Weighted clusters for the spin-1/2 ring-exchange model on the staggered dimer square lattice, J = (0.3, 1, 0.4), K = 0.5

Spins 1/2 sit on the infinite staggered dimer square lattice. Its 2D cell has two sites (A1, A2), and A2(−1,1) is A2 shifted by (−1,1) cells. Each cell's four bonds form three symmetry classes:
class 1, J₁ = 0.3: A1–A2 (making dimers)
class 2, J₂ = 1: A1–A2(−1,1) (making dimers)
class 3, J₃ = 0.4: A1–A2(−1,0), A1–A2(0,1) (making chains)
H = Σ J Sᵢ·Sⱼ + K Σ R counts each bond once, with K = 0.5 and ħ = 1. Each cell has a term R on the rings A1–A2(−1,1)–A1(0,1)–A2(0,1) and A1–A2–A1(1,0)–A2(0,1). It is the cyclic permutation of the four spins plus its inverse. Bound the ground-state energy per site, e.

Bounds are rounded outwards (lower ones down, upper ones up). Unless stated otherwise, gaps and percentages come from the printed numbers.

Let c₁, c₂, c₃ be the means of ⟨S·S⟩ over each class and r that of ⟨R⟩ over the rings. Then e = 0.15 c₁ + 0.5 c₂ + 0.4 c₃ + 0.5 r. One bond has S·S = −3/4, 1/4 at total spin 0, 1, with levels −0.225, 0.075 in class 1; −0.75, 0.25 in class 2; −0.3, 0.1 in class 3. R lies between −2 and 2. Term by term, e ≥ −(1/2) × 0.225 − (1/2) × 0.75 − 0.3 − 1 = −1.7875.

Any state bounds e from above. These repeat a unit along the given cell vectors, perhaps with commuting or disjoint gates on top, so that interval arithmetic can evaluate them on the infinite lattice.
optimized unit | repeated by | e ≤
two unentangled spins | (1,0) (0,1) | −0.2625 + 10⁻⁶
one 16-site cluster | (3,−2) (1,2) | −0.7018
one 16-site cluster joined by three 4-site gates | (3,−2) (1,2) | −0.7202

For Anderson's cluster bound, spread one cell's total couplings, 0.3 for c₁, 1 for c₂, 0.8 for c₃ and 1 for r, over the matching terms in a cluster, to make an operator W. Averaged over its symmetry copies, ⟨W⟩ = 2e in the ground state, so e ≥ λ/2 for its lowest eigenvalue λ. The weights can be tuned, and other terms added with weights that cancel over equivalent places, since neither changes that average. These are six of 44 clusters tried with tuned weights, each the best trade-off of bound and simplicity in its size range, except III, picked as a weaker contrast:
I, a class-1 bond with four of its six neighbours: A1, A2, A1(1,0), A1(0,−1), A2(−1,0), A2(0,1)
II, a square with four of its eight neighbours: A1, A2, A1(1,0), A2(0,1), A1(0,1), A2(1,0), A1(1,−1), A2(−1,1)
III, a class-1 bond with its six neighbours and two further sites: A1, A2, A1(1,−1), A2(−1,1), A1(−1,1), A2(1,−1), A1(1,0), A1(0,−1), A2(−1,0), A2(0,1)
IV, A1 with its four neighbours and six further sites: A1, A2(−1,1), A2, A1(−1,1), A1(1,−1), A2(−1,0), A2(0,1), A1(−1,0), A1(0,1), A1(1,0), A1(0,−1)
V, A1 with its four neighbours and eight further sites: A1, A2(−1,1), A2, A1(−1,1), A1(1,−1), A2(−1,0), A2(0,1), A1(−1,0), A1(0,1), A1(1,0), A1(0,−1), A2(−2,1), A2(−1,2)
VI, a class-2 bond with its six neighbours and eight further sites: A1, A2(−1,1), A2, A1(−1,1), A1(−1,0), A1(0,1), A2(−1,0), A2(0,1), A1(1,0), A1(0,−1), A2(−2,1), A2(−1,2), A1(1,1), A1(−1,−1), A2(−2,0), A2(0,2)

The table has certified lower bounds on e, with the number of free weights in brackets. The gap is from a row's best bound to the best trial state's energy, relative to 0.8452, that state's depth below the infinite-temperature energy 0.125.
cluster | sites | bonds by class | equal weights | tuned weights | added pair terms | added four-site terms | gap | seconds
I | 6 | 1+2+4 | −1.1600 | none free | none free | none free | 52% | <0.1
II | 8 | 3+3+4 | −1.1286 | −1.0774 (4) | −1.0767 (7) | −1.0761 (25) | 42% | 0.3
III | 10 | 3+4+4 | −1.1887 | −1.1193 (2) | −1.1092 (4) | none free | 46% | 0.4
IV | 11 | 4+4+6 | −0.9298 | −0.8998 (7) | −0.8878 (20) | −0.8403 (152) | 14% | 21
V | 13 | 4+6+8 | −0.9254 | −0.8686 (10) | −0.8574 (31) | not run | 16% | 6
VI | 16 | 4+7+12 | −0.9151 | −0.8403 (7) | −0.8369 (19) | not run | 14% | 32
On VI, tuned weights close 38% of the gap from −0.9151 and added pair terms 1.7%. The 8 sites of II beat the 10 of III by 0.0331.

Number the sites of VI from 1 to 16. Each row's terms share its weight evenly.
for | terms | equal weight | mean in a ground state of that W | tuned weight
c₁ | 1–3, 2–4 | 0.15 | 0.044 | 0.15
c₁ | 5–7, 6–8 | 0.15 | 0.045 | 0.15
c₂ | 1–2 | 1/7 | −0.350 | 0.741
c₂ | 5–11, 6–12, 7–10, 8–9 | 4/7 | −0.456 | 0.395
c₂ | 13–16, 14–15 | 2/7 | −0.685 | −0.136
c₃ | 1–7, 1–8, 2–5, 2–6 | 4/15 | −0.084 | 0.76
c₃ | 3–9, 3–10, 4–11, 4–12 | 4/15 | −0.226 | −0.159
c₃ | 5–15, 6–16, 7–14, 8–13 | 4/15 | −0.081 | 0.199
r | 1–2–6–8, 5–7–1–2 | 0.25 | −1.005 | 0.318
r | 1–3–9–8, 4–2–6–12, 5–11–4–2, 10–7–1–3 | 0.5 | −1.379 | 0.501
r | 6–8–13–16, 14–15–5–7 | 0.25 | −1.171 | 0.181
Equal weights let r be −1.379 on 1–3–9–8 but −1.005 on the equivalent 1–2–6–8. Tuning gives these two terms the weights 0.13 and 0.16, and both means become −1.097 in a mixture of the tuned W's lowest states. For total Sᶻ = 0, 1, 2, 3, 4, W's lowest levels are −1.6804, −1.6803, −1.6803, −1.6767, −1.4942, and no other sector goes below the least of them. With these rounded weights, interval Cholesky factorization proves W ≥ −1.6805, so e ≥ −0.8403.

That optimum still tells apart operators that the lattice makes equivalent. Added terms equalize the sets (a), (b) and (c) in turn, each the best of up to four tried, using six of the twelve further free weights.
set | added terms | mean just before its turn | weight
(a) | S·S on 1–5, 1–6, 2–7, 2–8 | 0.040 | 0.31
(a) | S·S on 1–9, 1–10, 2–11, 2–12 | 0.018 | −0.18
(a) | S·S on 3–7, 3–8, 4–5, 4–6 | 0.012 | −0.15
(a) | S·S on 5–14, 6–13, 7–15, 8–16 | 0.021 | 0.01
(a) | S·S on 9–13, 10–14, 11–15, 12–16 | 0.015 | 0.01
(b) | S·S on 1–15, 1–16, 2–13, 2–14 | −0.010 | −0.05
(b) | S·S on 5–12, 6–11, 7–9, 8–10 | 0.021 | 0.05
(c) | S·S on 1–11, 1–12, 2–9, 2–10 | −0.019 | −0.07
(c) | S·S on 9–16, 10–15, 11–14, 12–13 | −0.0003 | 0.07
The eleven earlier weights are now 0.06, 0.24, 0.97, 0.17, −0.14, 1, −0.3, 0.1, 0.33, 0.51, 0.16. With this rounding, W ≥ −1.6751, so e ≥ −0.8376, a gain of 0.0027. With unrounded weights, the three steps bring 70%, 18% and 12% of the gain. The table's −0.8369 comes from a separate certificate, with all 19 free weights tuned to seven decimals.

The best lower bound is the table's entry for VI with added pair terms, whose certificate isn't printed. So −0.8369 ≤ e ≤ −0.7202, which is 0.4577 to 0.5744 below the unentangled state's −0.2625. Diagonalizing 20 sites with periods (3,−1) (1,3) gives an uncertified −0.7754.
uncertified mean | optimum of cluster VI | best trial state | difference × coefficient in e
c₁ | 0.0643 | 0.0604 | −0.0006
c₂ | −0.5141 | −0.6457 | −0.0658
c₃ | −0.1108 | −0.0513 | 0.0238
r | −1.0902 | −0.7719 | 0.1592
The last column adds up to 0.1166, which differs from cluster VI's gap of 0.1167 owing to rounding.

Retuning cluster V, without added terms, at other values of K gives these bounds, beside its uncertified means:
K | e ≥ | c₁ | c₂ | c₃ | r
−0.1 | −0.4545 | −0.28 | −0.47 | −0.29 | 0.61
0.1 | −0.4512 | −0.005 | −0.68 | −0.11 | −0.64
0.3 | −0.6313 | 0.05 | −0.53 | −0.11 | −1.10
0.7 | −1.1232 | −0.02 | −0.32 | −0.14 | −1.29
0.9 | −1.3844 | −0.04 | −0.27 | −0.15 | −1.32
1.3 | −1.9153 | −0.07 | −0.22 | −0.15 | −1.34
Used as a trial state at another K, the original ground state has energy e + (r)(K − 0.5), which can't be below that row's bound. Since e ≤ −0.7202, K = 1.3 gives r ≥ (−1.9153 + 0.7202)/0.8 ≥ −1.494 and K = 0.1 gives r ≤ (−0.4512 + 0.7202)/(−0.4) ≤ −0.672.